Entropy of a three-state model with exclusions up to second neighbours on the square lattice

Each site of the infinite square lattice is in one of the states a, b, c. Nearest neighbours may not form the pairs bc or cc, and diagonal neighbours may not form the pair bc, in either order. All allowed configurations have weight 1. Bound κ = lim Z^(1/N), where Z sums these weights on a rectangle of N sites with free boundaries. The entropy per site is ln κ.

Bounds are rounded outwards (lower ones down, upper ones up). Gaps and percentages come from the printed numbers.

Let λₙ and μₙ be the growth factors of Z per row on an open strip and on a cylinder, with rows of n sites. Building Z column by column instead uses a matrix S that is symmetric, because the weights are mirror symmetric. Rayleigh's principle for S, with half of a strip as trial vector, gives κ^(n−m) ≥ λₙ/λₘ for odd m < n, and tr Sⁿ gives κⁿ ≤ μₙ for even n (Calkin–Wilf).

Each growth factor is the top eigenvalue of a transfer matrix T. Rows equivalent under spatial symmetry form one class, as do those joined by a slash, which continue alike. Entry (i, j) sums the weights of all rows of class j that can follow one of class i. Rows that are forbidden, or that nothing can follow, are left out.

Strip of 1, on a, b, c: T = [1 1 1; 1 1 0; 1 0 0] has the characteristic factor x³ − 2x² − x + 1, so λ₁ ≈ 2.2470.
Strip of 2, on aa, ab/bb, ac: T = [1 3 2; 1 3 0; 1 0 1] has the characteristic factor x³ − 5x² + 2x + 6, so λ₂ ≈ 4.1774. Closing it changes nothing, so μ₂ = λ₂.
Strip of 3, on aaa, aab, aac, aba/abb/bab/bbb, aca, bac, cac: T = [1 2 2 5 1 2 1; 1 2 1 5 0 1 0; 1 1 1 0 1 0 0; 1 2 0 5 0 0 0; 1 0 2 0 0 0 1; 1 1 0 0 0 0 0; 1 0 0 0 1 0 0] maps (49, 44, 14, 41, 10, 11, 7) to (409, 367, 117, 342, 84, 93, 59), so 367/44 ≤ λ₃ ≤ 93/11. Numerically, λ₃ ≈ 8.3450.
Cylinder of 3, on aaa, aab/abb/bbb, aac: T = [1 7 3; 1 7 0; 1 0 2] has the characteristic factor x³ − 10x² + 13x + 21, so μ₃ ≈ 8.0653.
Strip of 4, on aaaa, aaab, aaac, aaba/aabb, aaca, abab/abba/abbb/baab/babb/bbbb, abac/bbac, acab, acac, baac, caac: T = [1 2 2 4 2 9 4 2 2 2 1; 1 2 1 4 1 9 2 1 0 1 0; 1 1 1 2 2 0 0 1 1 0 0; 1 2 1 4 0 9 2 0 0 1 0; 1 1 2 0 1 0 0 0 1 1 1; 1 2 0 4 0 9 0 0 0 0 0; 1 1 0 2 0 0 0 0 0 0 0; 1 1 1 0 0 0 0 0 0 1 0; 1 0 1 0 1 0 0 0 1 0 0; 1 1 0 2 1 0 0 1 0 0 0; 1 0 0 0 2 0 0 0 0 0 0], so λ₄ ≈ 16.667.
Cylinder of 4, on aaaa, aaab, aaac, aabb/abab/abbb/bbbb, abac, acac: T = [1 4 4 11 4 2; 1 4 1 11 1 0; 1 1 3 0 0 1; 1 4 0 11 0 0; 1 1 0 0 0 0; 1 0 2 0 0 1] maps (58, 54, 9, 53, 7, 5) to (931, 873, 144, 857, 112, 81), so 144/9 ≤ μ₄ ≤ 81/5. Numerically, μ₄ ≈ 16.159.

Each eigenvalue lies between a Rayleigh quotient and the largest ratio (Tv)ᵢ/vᵢ of a positive vector (Collatz–Wielandt), and what follows uses those enclosures unrounded, or the exact values. The table takes the best m, and gives the least gap so far in ln κ over the entropy, Δ ≈ 0.695 per site.
n | m | κ ≥ | κ ≤ | gap/Δ | time
2 | 1 | 1.8591 | 2.0439 | 14% | <0.01 s
3 | 1 | 1.9271 | – | 8.5% | <0.01 s
4 | 3 | 1.9972 | 2.0050 | 0.56% | <0.01 s
5 | 3 | 2.0004 | – | 0.33% | <0.01 s
6 | 5 | 2.00410 | 2.00445 | 0.025% | <0.01 s
7 | 5 | 2.00423 | – | 0.016% | <0.01 s
8 | 7 | 2.004416 | 2.004435 | 0.0014% | 0.06 s
9 | 7 | 2.004423 | – | 0.00086% | 0.05 s
10 | 9 | 2.00443288 | 2.00443380 | 6.6×10⁻⁵% | 1 s
11 | 9 | 2.00443323 | – | 4.1×10⁻⁵% | 0.7 s
12 | 11 | 2.004433733 | 2.004433784 | 3.7×10⁻⁶% | 9 s

In ln κ, the row n = 4 lies 0.52% of Δ below the best lower bound and 0.041% above the best upper one, whereas the naive λ₄^(1/4) = 2.021 lies 1.2% above the upper.

Altogether 0.695361593 ≤ ln κ ≤ 0.695361619. Averaging each interaction independently, like Pauling, gives κ ≈ 3 × (2/3)² × 49/81 = 0.80658, whose logarithm lies 131% of Δ below the lower bound.